Three-spin clusters in a Heisenberg magnet on a graph of eight sites and twelve bonds

Site i has spin sᵢ and spin vector Sᵢ (ħ = 1). Enclose the lowest eigenvalue E₀ of
  (a) H = 4S₁·S₂ + 4S₂·S₃ + S₂·S₄ + S₂·S₅ + 4S₃·S₄ + 4S₃·S₅ + 4S₄·S₆ + S₄·S₇ + 4S₅·S₆ + S₅·S₇ + 4S₆·S₇ + 4S₇·S₈, with all spins 1/2
  (b) H = 5S₁·S₂ + 4S₂·S₃ + 4S₂·S₄ + 4S₂·S₅ + 4S₃·S₄ + 4S₃·S₅ + 4S₄·S₆ + 4S₄·S₇ + 4S₅·S₆ + 4S₅·S₇ + 4S₆·S₇ + 5S₇·S₈, with all spins 1/2

Bounds are rounded outwards (lower ones down, upper ones up). Percentages come from the rounded numbers as printed.

(a) Giving each term its own lowest eigenvalue, E₀ ≥ −27. On the doublets of three spins ½, the swaps 2Sᵢ·Sⱼ + ½ act as reflections in mirrors 60° apart. So a cluster with couplings u, v, w has the levels −(u + v + w)/4 ± R/2, with R² = u² + v² + w² − uv − uw − vw, and a quartet at (u + v + w)/4. Split H into these parts:
  4S₁·S₂ + 2S₂·S₃ has R² = 16 + 4 − 8 = 12, minimum −3/2 − √3
  S₂·S₃ + S₂·S₄ + S₃·S₄ has R² = 1 + 1 + 1 − 1 − 1 − 1 = 0, minimum −3/4
  S₂·S₃ + S₂·S₅ + S₃·S₅ has R² = 0, minimum −3/4
  3S₃·S₄ + 3S₃·S₅ has R² = 9 + 9 − 9 = 9, minimum −3
  3S₄·S₆ + 3S₅·S₆ has R² = 9, minimum −3
  S₄·S₆ + S₄·S₇ + S₆·S₇ has R² = 0, minimum −3/4
  S₅·S₆ + S₅·S₇ + S₆·S₇ has R² = 0, minimum −3/4
  2S₆·S₇ + 4S₇·S₈ has R² = 4 + 16 − 8 = 12, minimum −3/2 − √3
The shared terms add up: 2 + 1 + 1 = 4 for S₂·S₃; 1 + 3 = 4 for S₃·S₄, S₃·S₅; 3 + 1 = 4 for S₄·S₆, S₅·S₆; 1 + 1 + 2 = 4 for S₆·S₇. So E₀ ≥ −12 − 2√3 ≥ −15.4642.

For an upper bound, take the state with
  S₄ + S₅ (spin 1) and S₃ + S₆ (spin 1) coupled to spin 0, with scalar product −2
  the singlets S₁·S₂ = S₇·S₈ = −3/4
In a group of sites at its largest spin p, Sᵢ acts as sᵢ/p times the group's spin, and an inner bond gives sᵢsⱼ. A bond between separate factors of the state gives ⟨Sᵢᶻ⟩⟨Sⱼᶻ⟩. This gives ⟨H⟩ = 4·(−3/4) + 4·(−1/2) + 4·(−1/2) + 4·(−1/2) + 4·(−1/2) + 4·(−3/4) = −14.

Hence −15.4642 ≤ E₀ ≤ −14, a gap of 10% of the trial energy's depth below the spectrum's mean (at 0). Numerically (uncertified) E₀ ≈ −14.3921, so the lower bound has 73% of the slack.

(b) Term by term, E₀ ≥ −75/2. Split H into these parts:
  (7/3)S₁·S₂ + 2S₂·S₄ has R² = 49/9 + 4 − 14/3 = 43/9, minimum −13/12 − √43/6
  (8/3)S₁·S₂ + 2S₂·S₅ has R² = 64/9 + 4 − 16/3 = 52/9, minimum −7/6 − √13/3
  2S₂·S₃ + 2S₂·S₄ + 2S₃·S₄ has R² = 4 + 4 + 4 − 4 − 4 − 4 = 0, minimum −3/2
  2S₂·S₃ + 2S₂·S₅ + 2S₃·S₅ has R² = 0, minimum −3/2
  2S₃·S₄ + 2S₃·S₅ has R² = 4 + 4 − 4 = 4, minimum −2
  2S₄·S₆ + 2S₅·S₆ has R² = 4, minimum −2
  2S₄·S₆ + 2S₄·S₇ + 2S₆·S₇ has R² = 0, minimum −3/2
  2S₄·S₇ + (7/3)S₇·S₈ has R² = 4 + 49/9 − 14/3 = 43/9, minimum −13/12 − √43/6
  2S₅·S₆ + 2S₅·S₇ + 2S₆·S₇ has R² = 0, minimum −3/2
  2S₅·S₇ + (8/3)S₇·S₈ has R² = 4 + 64/9 − 16/3 = 52/9, minimum −7/6 − √13/3
Here 7/3 + 8/3 = 5 for S₁·S₂, S₇·S₈; 2 + 2 = 4 for S₂·S₄, S₂·S₅, S₂·S₃, S₃·S₄, S₃·S₅, S₄·S₆, S₅·S₆, S₄·S₇, S₆·S₇, S₅·S₇. So E₀ ≥ −29/2 − 2√13/3 − √43/3 ≥ −19.0896.

For an upper bound, take 3a + 2b − c − d, where a = (1,2)(3,4)(5,6)(7,8), b = (1,2)(3,5)(4,6)(7,8), c = (1,2)(3,8)(4,6)(5,7), d = (1,6)(2,4)(3,5)(7,8) are products of singlets (↑↓ − ↓↑)/√2. Between two of them, Sᵢ·Sⱼ is −3/4 or 3/4 times the overlap if their bonds link i to j in an odd or even number of steps, and otherwise 0. So
  ⟨a|H|a⟩ = (3/4)(−5 − 4 − 4 − 5) = −27/2
  ⟨a|b⟩ = 1/2, ⟨a|H|b⟩ = (3/8)(−5 − 4 − 4 − 4 − 4 − 5) = −39/4
  ⟨a|c⟩ = −1/4, ⟨a|H|c⟩ = (−3/16)(−5 − 4 − 4 − 4 − 4 − 4 − 4 + 4 − 5) = 45/8
  ⟨a|d⟩ = −1/4, ⟨a|H|d⟩ = (−3/16)(−5 + 4 − 4 − 4 − 4 − 4 − 4 − 4 − 5) = 45/8
  ⟨b|H|b⟩ = (3/4)(−5 − 4 − 4 − 5) = −27/2
  ⟨b|c⟩ = −1/2, ⟨b|H|c⟩ = (−3/8)(−5 − 4 − 4 − 4 − 5) = 33/4
  ⟨b|d⟩ = −1/2, ⟨b|H|d⟩ = (−3/8)(−5 − 4 − 4 − 4 − 5) = 33/4
  ⟨c|H|c⟩ = (3/4)(−5 − 4 − 4) = −39/4
  ⟨c|d⟩ = 1/4, ⟨c|H|d⟩ = (3/16)(−5 − 4 − 4 − 4 − 4 − 5) = −39/8
  ⟨d|H|d⟩ = (3/4)(−4 − 4 − 5) = −39/4
and ⟨H⟩ = [9·(−27/2) + 12·(−39/4) − 6·(45/8) − 6·(45/8) + 4·(−27/2) − 4·(33/4) − 4·(33/4) − 39/4 + 2·(−39/8) − 39/4]/[9 + 12·(1/2) − 6·(−1/4) − 6·(−1/4) + 4 − 4·(−1/2) − 4·(−1/2) + 1 + 2·(1/4) + 1] = −607/38 ≤ −15.9736.

Hence −19.0896 ≤ E₀ ≤ −15.9736, a gap of 20% of the trial energy's depth below the spectrum's mean (at 0). Numerically E₀ ≈ −16.2656, so the lower bound has 91% of the slack.